10 repelling beads joined by 14 springs

Classical beads a to j move in three dimensions. Each of the springs ab, ah, bc, bg, bj, cd, cf, ch, de, dg, di, ef, fg, gh has the energy r²/2, and each of the 45 pairs of beads adds 1/r, r being their distance. Springs can cross. Enclose the lowest energy E₀.

Bounds are rounded outwards (lower ones down, upper ones up), the best c down, and energies in other dimensions up. Unless stated otherwise, gaps come from the printed bounds, and shares of the gap are rounded so that they add up.

For any w > 0, 1/r ≥ m(w) − wr²/2 with m = (3/2)w^(1/3), and equality at w = 1/r³. Giving each pair a weight w leaves Σ m(w) plus a quadratic form in the positions, with the matrix Ω = L − L(w), where L is the springs' graph Laplacian and L(w) that of the weights. So Ω ⪰ 0 proves E₀ ≥ Σ m(w).

Equal weights. The degrees are 2, 4, 4, 4, 2, 3, 4, 3, 1, 1, and det(λ − L) = λ(λ − 4)(λ² − 4λ + 2)(λ² − 6λ + 6)(λ⁴ − 14λ³ + 64λ² − 112λ + 60). Its lowest nonzero root, 0.58579, must cover the eigenvalue 10w of L(w), so w = 0.05857 (rounded down) and E₀ ≥ 26.21.

Paths. There are 14, 17, 10, 4 pairs at graph distances D = 1, 2, 3, 4. Try w = c/D³. By Cauchy–Schwarz a pair's r² is at most D times the sum of r² along a shortest path, so it loads each spring there by c/D², shared equally among such paths. The loads, divided by c, are
bj di: 1 + 3/4 + 3/9 + 2/16 = 2.2083
bc bg cd dg: 1 + (37/12)/4 + (17/6)/9 + (3/2)/16 = 2.1794
ab de: 1 + (7/3)/4 + (4/3)/9 + 1/16 = 1.794
cf ch fg gh: 1 + (25/12)/4 + (11/6)/9 + (1/2)/16 = 1.7558
ah ef: 1 + (4/3)/4 + (4/3)/9 + 1/16 = 1.544
Loads up to 1 keep Ω ⪰ 0, so c ≈ 0.4528. The unrounded c gives m ≈ 1.1519, 0.5759, 0.3840, 0.2880 and E₀ ≥ 30.90. Testing Ω directly allows c = 0.5343, for 32.66.

Free weights. E is convex in the Gram matrix of the beads, so its minimum in 9 dimensions is easy to find, and its unrounded distances give the best w, here rounded down.
pairs | D | r | w | m | r in 3D
ab de | 1 | 1.256 | 0.504 | 1.1937 | 1.25
ah ef | 1 | 1.157 | 0.644 | 1.2953 | 1.15
bc bg cd dg | 1 | 1.412 | 0.355 | 1.0621 | 1.42
bj di | 1 | 1.363 | 0.394 | 1.0997 | 1.37
cf ch fg gh | 1 | 1.236 | 0.529 | 1.2131 | 1.23
ac ag ce eg | 2 | 2.041 | 0.117 | 0.7336 | 2.05
aj ei | 2 | 2.070 | 0.112 | 0.7230 | 2.05
bd | 2 | 2.507 | 0.0634 | 0.5981 | 2.66
bf dh | 2 | 2.201 | 0.0938 | 0.6815 | 2.04
bh df | 2 | 1.396 | 0.367 | 1.0739 | 1.37
cg | 2 | 1.019 | 0.944 | 1.4715 | 1.02
ci cj gi gj | 2 | 2.667 | 0.0527 | 0.5624 | 2.68
fh | 2 | 2.025 | 0.12 | 0.7399 | 2.24
ad be | 3 | 3.179 | 0.0311 | 0.4717 | 3.15
af eh | 3 | 2.916 | 0.0403 | 0.5143 | 3.02
bi dj | 3 | 3.678 | 0.02 | 0.4072 | 3.94
fi hj | 3 | 2.698 | 0.0509 | 0.5559 | 2.67
fj hi | 3 | 3.337 | 0.0269 | 0.4494 | 3.04
ae | 4 | 3.919 | 0.0166 | 0.3826 | 3.98
ai ej | 4 | 4.284 | 0.0127 | 0.3500 | 4.20
ij | 4 | 4.744 | 0.00936 | 0.3161 | 5.27
Ω has the diagonal 0.405, 1.817, 0.949, 1.817, 0.405, 0.599, 0.949, 0.599, 0.269, 0.269, and exact elimination finds only the positive pivots 0.405, 1.21, 0.707, 1.28, 0.260, 0.006, 0.007, 0.002, 0.0008. So E₀ ≥ 35.424. Weights of 14 digits (<0.01 s) give 35.446, and with the best of 150 descents in 3D,
35.446 ≤ E₀ ≤ 35.483.

Relative to the upper bound, the gap is 26% with equal weights, 13% with paths, 8.0% with the best c and 0.10% with free weights. The relaxed optimum spans 4 dimensions (numerically), with Σx² = 20.7, 3.42, 3.15, 0.520 along its principal axes. The trial has Σx² = 22.3, 5.55, 0.518. Of the gap, from unrounded values, 0.8% is the quadratic form Ω, and the tangents lose 99.2%, led by the rows of fh (21.6%), bf (20.8%) and fj (20.5%). The best energies found in 1D (41.602) and in 2D (35.810) obey the same bound.